Exactly solvable pieces for the SU(3) Heisenberg model on a bond-depleted body-centred cubic lattice, J = (1, 1/2, 2/3)

SU(3) spins, each with three colours, sit on an infinite body-centred cubic lattice with 1/8 of its bonds removed. Its 3D cell has four sites (A1, A2, B1, B2), and B1(1,1,0) is B1 shifted by (1,1,0) cells. Each cell's 14 bonds form three symmetry classes:
class 1, J₁ = 1: A1–B1, A1–B1(1,1,0), A1–B2, A1–B2(−1,−1,0), A2–B1, A2–B1(1,1,0), A2–B2(0,0,1), A2–B2(−1,−1,1) (making sheets)
class 2, J₂ = 1/2: A1–A1(1,0,0), A1–A1(0,1,0), A2–A2(1,0,0), A2–A2(0,1,0) (making sheets)
class 3, J₃ = 2/3: B1–B1(0,1,0), B2–B2(1,0,0) (making chains)
H = Σ J Pᵢⱼ counts each bond once, and Pᵢⱼ swaps two sites' colours. Bound the ground-state energy per site, e.

Decimal bounds are rounded outwards (lower ones down, upper ones up). Gaps and percentages come from the printed numbers.

Let pₖ be the mean of ⟨P⟩ over class k. The classes have 2, 1 and 1/2 bonds per site, so e = 2p₁ + (1/2)p₂ + (1/3)p₃. An operator inequality on a small piece, averaged over its symmetry copies, constrains p₁, p₂ and p₃ in any state. Minimizing e under such constraints gives a lower bound. A piece's sites are numbered as listed. The sum C of all swaps within a set equals Σ (column − row) over the boxes of its Young diagram, which has at most three rows, and subsets' diagrams combine by the Littlewood–Richardson rule. Diagrams are given by row lengths, in the order of the C terms.

Single bonds allow −1 ≤ p₁, p₂, p₃ ≤ 1, so e ≥ −17/6, with the optimum p = (−1, −1, −1).

Stars.
(a) On the four-arm star {A1, B1, B2, B1(1,1,0), B2(−1,−1,0)}, P₁₂+P₁₃+P₁₄+P₁₅ = C(1…5) − C(2…5) has minimum −2, at [2,2,1] [2,2] (C = −2, 0) and [3,1,1] [3,1] (C = 0, 2), and next −1, at [4,1] [4] (C = 5, 6). Its four bonds of class 1 give 4p₁ ≥ −2, which the last optimum's −4 violates.
(b) On the six-arm star {B1, A1, A2, B1(0,1,0), B1(0,−1,0), A1(−1,−1,0), A2(−1,−1,0)}, P₁₂+P₁₃+P₁₄+P₁₅+P₁₆+P₁₇ = C(1…7) − C(2…7) has minimum −2, at [3,3,1] [3,3] (C = 1, 3), [4,2,1] [4,2] (C = 3, 5) and [5,1,1] [5,1] (C = 7, 9), and next −1. Its bonds 1–2, 1–3, 1–6, 1–7 (class 1) and 1–4, 1–5 (class 3) give 4p₁ + 2p₃ ≥ −2, which the last optimum's −6 violates.
(c) On the eight-arm star {A1, B1, B2, A1(1,0,0), A1(−1,0,0), A1(0,1,0), A1(0,−1,0), B1(1,1,0), B2(−1,−1,0)}, P₁₂+P₁₃+P₁₄+P₁₅+P₁₆+P₁₇+P₁₈+P₁₉ = C(1…9) − C(2…9) has minimum −2, at [4,4,1] [4,4] (C = 6, 8), [5,3,1] [5,3] (C = 8, 10), [6,2,1] [6,2] (C = 12, 14) and others, and next −1. Its bonds 1–2, 1–3, 1–8, 1–9 (class 1) and 1–4, 1–5, 1–6, 1–7 (class 2) give 4p₁ + 4p₂ ≥ −2, which the last optimum's −8 violates.
By (a), (b) and (c), e = (5/24)(4p₁) + (1/6)(4p₁ + 2p₃) + (1/8)(4p₁ + 4p₂) ≥ −5/12 − 1/3 − 1/4 = −1, now at p = (−1/2, 0, 0).

Complete multipartite pieces.
(d) On the square {A1, A2, B1, B1(1,1,0)} (opposite corners first), P₁₃+P₁₄+P₂₃+P₂₄ = C(1…4) − C(3,4) − C(1,2) has minimum −2, at [2,1,1] [2] [1,1] (C = −2, 1, −1) and [2,2] [2] [2] (C = 0, 1, 1), up to swapping like groups of sites, and next 0, for example at [2,1,1] [1,1] [1,1] (C = −2, −1, −1). Its four bonds of class 1 give 4p₁ ≥ −2, which the last optimum's −2 just meets.
They gain nothing, as p = (−1/2, 0, 0) still satisfies all 7 inequalities kept for these pieces. The others aren't listed here.

Trial states give upper bounds.
A group of n sites, antisymmetrized in n colours, has P = −1 inside. Between groups of n and m sites with s colours in common, ⟨P⟩ = s/(nm).
Colour {A1, B2(−1,−1,0)} with 1,2, {A2, B1(1,1,0)} with 1,3, {B1, A2(−1,−1,0)} with 2,3, {B2, A1(1,1,0)} with 2,3, {A1(0,1,0), B2(−1,0,0)} with 1,3 and {A2(−1,0,0), B1(0,1,0)} with 1,2, and repeat by (1,2,0), (1,−1,0) and (0,0,1). Then p₁ = (6 × (−1) + 18 × 1/4)/24 = −1/16, p₂ = 1/4 and p₃ = 1/4, so e ≤ 1/12 < 0.0834.
Colour {A1, B2, A2(1,1,−1)} with 1,2,3, {A2, B1, A2(−1,−1,0)} with 1,2,3, {A1(0,1,0), B1(0,1,0), B2(0,1,0)} with 1,2,3 and {A1(0,2,0), B1(0,2,0), B2(0,2,0)} with 1,2,3, and repeat by (1,2,0), (1,−1,0) and (0,0,1). Then p₁ = (8 × (−1) + 16 × 1/3)/24 = −1/9, p₂ = 1/3 and p₃ = 1/3, so e ≤ 1/18 < 0.0556.
Random colours have e = 17/18, and the second state gains 8/9 on that.

Each row keeps the pieces above it, except in the last column. Gaps run from the exact fractions above to the 1/18 of the second state, relative to that gain.
pieces added | inequalities kept for these pieces (the strongest for each left side) | e ≥ | gap | e ≥ from these and single bonds
single bonds | 6 | −2.8334 | 325% | −2.8334
stars | 12 | −1.0000 | 119% | −1.0000
complete multipartite pieces | 7 | −1.0000 | 119% | −1.4167
The last column also rests on:
  2p₁ + 2p₂ ≥ −2, from equal weights on the square {A1, B1(1,0,0), A1(1,0,0), A1(0,−1,0)} (opposite corners first)
  2p₁ + p₂ + p₃ ≥ −2, from equal weights on the square {A1, B1(1,0,0), A1(1,0,0), B1(1,1,0)} (opposite corners first)
  for complete multipartite pieces, e = (7/24)(4p₁) + (1/12)(2p₁ + 2p₂) + (1/3)(2p₁ + p₂ + p₃) ≥ −7/12 − 1/6 − 2/3 = −17/12
Of the inequalities kept in all rows together, 13 aren't printed above, as no bound in the table needs them.

So −1.0000 ≤ e ≤ 0.0556. The second state leaves slack 14/9 in (a), 20/9 in (b) and 26/9 in (c). Multiplied by 5/24, 1/6 and 1/8, that is 31%, 35% and 34% of the gap of 19/18. With e ≤ 1/18, single bonds and the lettered inequalities force −0.500 ≤ p₁ ≤ 0.426; p₂ ≥ −0.926.

With unweighted pieces alone, the bound depends on the number of colours as follows:
colours | inequalities that decide | e ≥
2 | 4p₁ ≥ −1 (four-arm star); 4p₁ + 2p₃ ≥ −1 (six-arm star); 4p₁ + 4p₂ ≥ −1 (eight-arm star) | −1/2
3 | 4p₁ ≥ −2 (four-arm star); 4p₁ + 2p₃ ≥ −2 (six-arm star); 4p₁ + 4p₂ ≥ −2 (eight-arm star) | −1
4 | 4p₁ ≥ −3 (four-arm star); 4p₁ + 2p₃ ≥ −3 (six-arm star); 4p₁ + 4p₂ ≥ −3 (eight-arm star) | −3/2
5 | p₁ ≥ −1 (bond); 4p₁ + 2p₃ ≥ −4 (six-arm star); 4p₁ + 4p₂ ≥ −4 (eight-arm star) | −2
6 | p₁ ≥ −1 (bond); 4p₁ + 2p₃ ≥ −5 (six-arm star); 4p₁ + 4p₂ ≥ −5 (eight-arm star) | −55/24
8 | p₁ ≥ −1 (bond); p₃ ≥ −1 (bond); 4p₁ + 4p₂ ≥ −7 (eight-arm star) | −65/24